Lower bounds from spin-reflection positivity for a 2×6 ladder in the attractive Hubbard model

The 12 sites have one orbital each, and the 16 bonds are 1–2–3–4–5–6, 7–8–9–10–11–12, 1–7, 2–8, 3–9, 4–10, 5–11 and 6–12. The Hamiltonian is H = −t Σ hᵢⱼ + U Σ nᵢ↑nᵢ↓, where hᵢⱼ = Σσ (c†ᵢσ cⱼσ + h.c.) hops along a bond. Here t = 1 and U = −3, so energies are in units of t.

E(N) is the lowest energy of this finite lattice model with N electrons. We certify E(12) and its even neighbours.

Bounds are rounded outwards (lower ones down, upper ones up), unless marked ≈. Differences and percentages come from the printed numbers, and errors marked < are rounded up.

Every multiplet of 12 electrons has a state with six of each spin. Its amplitudes form a 924×924 matrix W, indexed by the up and down occupations a and b. H acts as L(W) = TW + WT + D∘W, where T is the one-body operator for six spinless fermions, ∘ multiplies entries and D(a, b) = −3a·b. So D is minus a Gram matrix.

Replacing a Hermitian W by |W| can't raise that term and changes no other, so some lowest state has W₀ ⪰ 0 (Lieb). If W ≻ 0 and L(W) ⪰ eW, then E(12) tr(W₀W) = tr(W₀L(W)) ≥ e tr(W₀W). This matrix form of Barta's bound needs only 924×924 factorizations for 853,776 amplitudes. The one-electron levels are ±2.802, ±2.247, ±1.445, ±0.802, ±0.555 and ±0.247. W = 1 has L(W) = 2T − 18, so the lowest six give e ≈ 2×(−8.098) − 18 = −34.196. The best determinant found gives −26.30571 and a converged Lanczos vector −27.26006. Errors below are measured from the latter, as shares of the correlation energy between the two, 0.95435.

The matrix exp(−βT) is a number-projected BCS state, and multiplying its entries by exp(−gD), a Gutzwiller factor, keeps it positive. With tr W² = 1 and δ = 10⁻⁷ added to the diagonal, the largest e and the Rayleigh quotient bracket E(12) (a dash is below −100):

β | g = 0 | g = 0.05 | g = 0.1 | g = 0.2 | g = 0.3
0.3 | [−29.6, −25.0] | [−30.0, −24.4] | [−30.4, −23.9] | [−31.1, −22.7] | [−31.8, −21.7]
0.5 | [−36.5, −26.30] | [−28.7, −26.1] | [−29.0, −25.7] | [−29.9, −24.6] | [−30.7, −23.4]
0.7 | [−84, −26.52] | [−35.1, −26.66] | [−28.22, −26.56] | [−29.1, −25.7] | [−30.0, −24.5]
1.5 | [–, −25.9] | [−67, −26.60] | [−36.8, −26.98] | [−29.6, −26.98] | [−29.6, −26.1]
3 | [–, −25.4] | [−80, −26.2] | [−51, −26.71] | [−41, −26.98] | [−38, −26.43]
10 | [–, −25.2] | [–, −25.9] | [–, −26.48] | [–, −26.80] | [–, −26.33]

The best lower bound here, at β = 0.7 and g = 0.1, errs by 101%, and the best upper bound, at β = 1.5 and g = 0.1, by 29%. The latter state's own lower bound is worse than that of W = 1. Lanczos vectors grown from W = 1 needn't be positive, so δ is tuned for their lower bounds.

steps | least eigenvalue of W | δ | E(12) ≥ | error | E(12) ≤ | error
4 | −0.02 | 0.1 | −30.64 | 354% | −25.851 | 148%
8 | −0.007 | 0.03 | −28.73 | 154% | −27.023 | 25%
12 | −0.002 | 0.03 | −29.59 | 244% | −27.225 | 3.7%
16 | −5×10⁻⁴ | 0.003 | −28.11 | 89% | −27.2570 | 0.32%
24 | −5×10⁻⁶ | 3×10⁻⁴ | −27.42 | 17% | −27.26005 | 0.0010%
32 | 3×10⁻⁷ | 10⁻⁵ | −27.2678 | 0.81% | −27.26006 | <0.002%

After 87 Lanczos steps, W's eigenvalues begin 0.711, 0.399, 0.216, 0.183 and 0.149. With δ = 10⁻⁹ it proves −27.26007 ≤ E(12) ≤ −27.26006, in 9.1 s. Other sectors go the same way.

N | size of W | free electrons | E(N) ≥ | E(N) ≤ | E(N) − E(N − 2)
6 | 220 | −12.988 | −16.4478 | −16.4477 | –
8 | 495 | −14.592 | −20.3633 | −20.3632 | [−3.9156, −3.9154]
10 | 792 | −15.702 | −23.9733 | −23.9732 | [−3.6101, −3.6099]
12 | 924 | −16.196 | −27.2601 | −27.2600 | [−3.2869, −3.2867]
14 | 792 | −15.702 | −29.9733 | −29.9732 | [−2.7133, −2.7131]
16 | 495 | −14.592 | −32.3633 | −32.3632 | [−2.3901, −2.3899]

So at N = 12 the next pair costs 0.5734 to 0.5738 more than the last, against 0.988 for free electrons.